Temple's bound with a proved gap for a 14-site piece of the square lattice in the Hubbard model

The sites, with one orbital each, lie on a square grid:

 1   2   3   4   5   6
         7   8   9  10  11
                12  13  14

The 18 nearest-neighbour bonds are 1–2–3–4–5–6, 7–8–9–10–11, 12–13–14, 3–7, 4–8, 5–9, 6–10, 9–12, 10–13 and 11–14. The Hamiltonian is H = −t Σ hᵢⱼ + U Σ nᵢ↑nᵢ↓, where hᵢⱼ = Σσ (c†ᵢσ cⱼσ + h.c.) hops along a bond. Here t = 1 and U = 8, so energies are in units of t.

With five electrons and total spin 3/2, this finite lattice model has 12,012 multiplets, with energies E₀ ≤ E₁ ≤ …. We bound E₀ from both sides, using only products of the Hamiltonian with vectors.

Bounds are rounded outwards: lower ones (including Temple's ρ) down, and upper ones (the mean energies) up. Differences and percentages come from the printed numbers.

Temple's inequality says that a state with mean energy m and variance σ² gives E₀ ≥ m − σ²/(ρ − m), provided that m < ρ ≤ E₁. It follows from ⟨(H − E₀)(H − ρ)⟩ ≥ 0. A Ritz value for E₁ is an upper bound, so it can't serve as ρ. But the repulsion is positive, so no level Eⱼ falls as U grows, and at U = 0 all are known. The one-electron levels are ±2.9118, ±2.2316, ±1.5057, ±1.0963, ±0.9104, ±0.4328 and ±0.2366. Listing their occupations from the lowest up, the free quartets begin:

level | occupations | energy
E₀ | 2111 | −10.6572
E₁ | 21101 | −10.4713
E₂ | 21011 | −10.0619
E₃ | 211001 | −9.9937
E₄ | 1211 | −9.9770
E₅ | 2110001 | −9.7975
E₆ | 12101 | −9.7911
E₇ | 210101 | −9.5843
E₈ | 210011 | −9.3984

The free E₁ gives ρ = −10.472, but at U = 8 the best trial state has m = −9.67059558, which is above it. So start from E₈ ≥ −9.399 and raise U in steps, with the start and the steps planned from the numerical low spectrum up to the final U. Eⱼ ≥ x means that at most j levels lie below x, so finding i of them in a window under x leaves at most j − i below the window, there and at all larger U. Residuals verify each value to 10⁻⁴ (0.4 s in all, without the planning).

U | known | eigenvalues found below that | conclusion
0.6 | E₈ ≥ −9.399 | −9.4020 | E₇ ≥ −9.403
1.6 | E₇ ≥ −9.403 | −9.4105, −9.4411, −9.5387 | E₄ ≥ −9.539
2.2 | E₄ ≥ −9.539 | −9.5529, −9.5898 | E₂ ≥ −9.590
5.9 | E₂ ≥ −9.590 | −9.59795 | E₁ ≥ −9.599

So ρ = −9.599 is valid at U = 8, whereas such a chain from E₅ or E₇ is estimated to end near −9.91 or −9.87. The trial states are Lanczos vectors grown from the free ground quartet, which has Σ⟨nᵢ↑nᵢ↓⟩ = 0.00011 + 0.00180 + 0.01141 + 0.01871 + 0.04263 + 0.02330 + 0.00700 + 0.03262 + 0.06002 + 0.05145 + 0.00733 + 0.01201 + 0.02484 + 0.00664 = 0.29987, and so m ≈ −10.6572 + 8×0.29987. The tridiagonal matrix begins with −8.26, 1.47, −2.11, 0.35, −1.34 on its diagonal and 3.67, 2.59, 4.36, 4.47 beside it. Lehmann's bound is Temple's for the vector of the same Krylov space that makes it highest. Widths are shares of the 1.41 that m gains in all.

Lanczos steps | m ≥ E₀ | σ² | ρ − m | Temple | width | Lehmann | width
0 | −8.258 | 13.4 | −1.341 | no bound | – | no bound | –
1 | −9.485 | 0.673 | −0.114 | no bound | – | no bound | –
2 | −9.581 | 0.258 | −0.018 | no bound | – | no bound | –
3 | −9.6165 | 0.0954 | 0.0175 | −15.1 | 389% | −14.0 | 311%
4 | −9.6336 | 0.0649 | 0.0346 | −11.51 | 133% | −10.71 | 76%
6 | −9.6497 | 0.0277 | 0.0507 | −10.20 | 39% | −9.87 | 16%
8 | −9.65686 | 0.01696 | 0.05786 | −9.95 | 21% | −9.744 | 6.2%
10 | −9.661 | 0.0132 | 0.062 | −9.88 | 16% | −9.706 | 3.2%
12 | −9.6654 | 0.0106 | 0.0664 | −9.83 | 12% | −9.692 | 1.9%
15 | −9.668 | 0.00446 | 0.069 | −9.733 | 4.6% | −9.682 | 0.99%
20 | −9.67048 | 0.000404 | 0.07148 | −9.6762 | 0.41% | −9.6725 | 0.14%
25 | −9.67058 | 0.000032 | 0.07158 | −9.67103 | 0.032% | −9.67073 | 0.011%
30 | −9.67059558 | 0.00000211 | 0.07159558 | −9.670626 | 0.0022% | −9.670609 | 0.00095%

Taking E₀ ≈ −9.67059558, after 12 steps the upper bound is off by 0.0052 and Temple's by 0.16. The inequality allows the admixed states to sit at ρ, 0.0716 above E₀, while their typical excitation energy σ²/(m − E₀) is 0.0106/0.0052 ≈ 2.0. The numerical E₁ ≈ −9.482 in place of ρ would narrow Temple's last bracket by a factor of 2.63. Temple's last bound is −9.670626, and Lehmann's best gives −9.670609 ≤ E₀ ≤ −9.67059558. This quartet is nondegenerate, with the next at least 0.07159558 higher.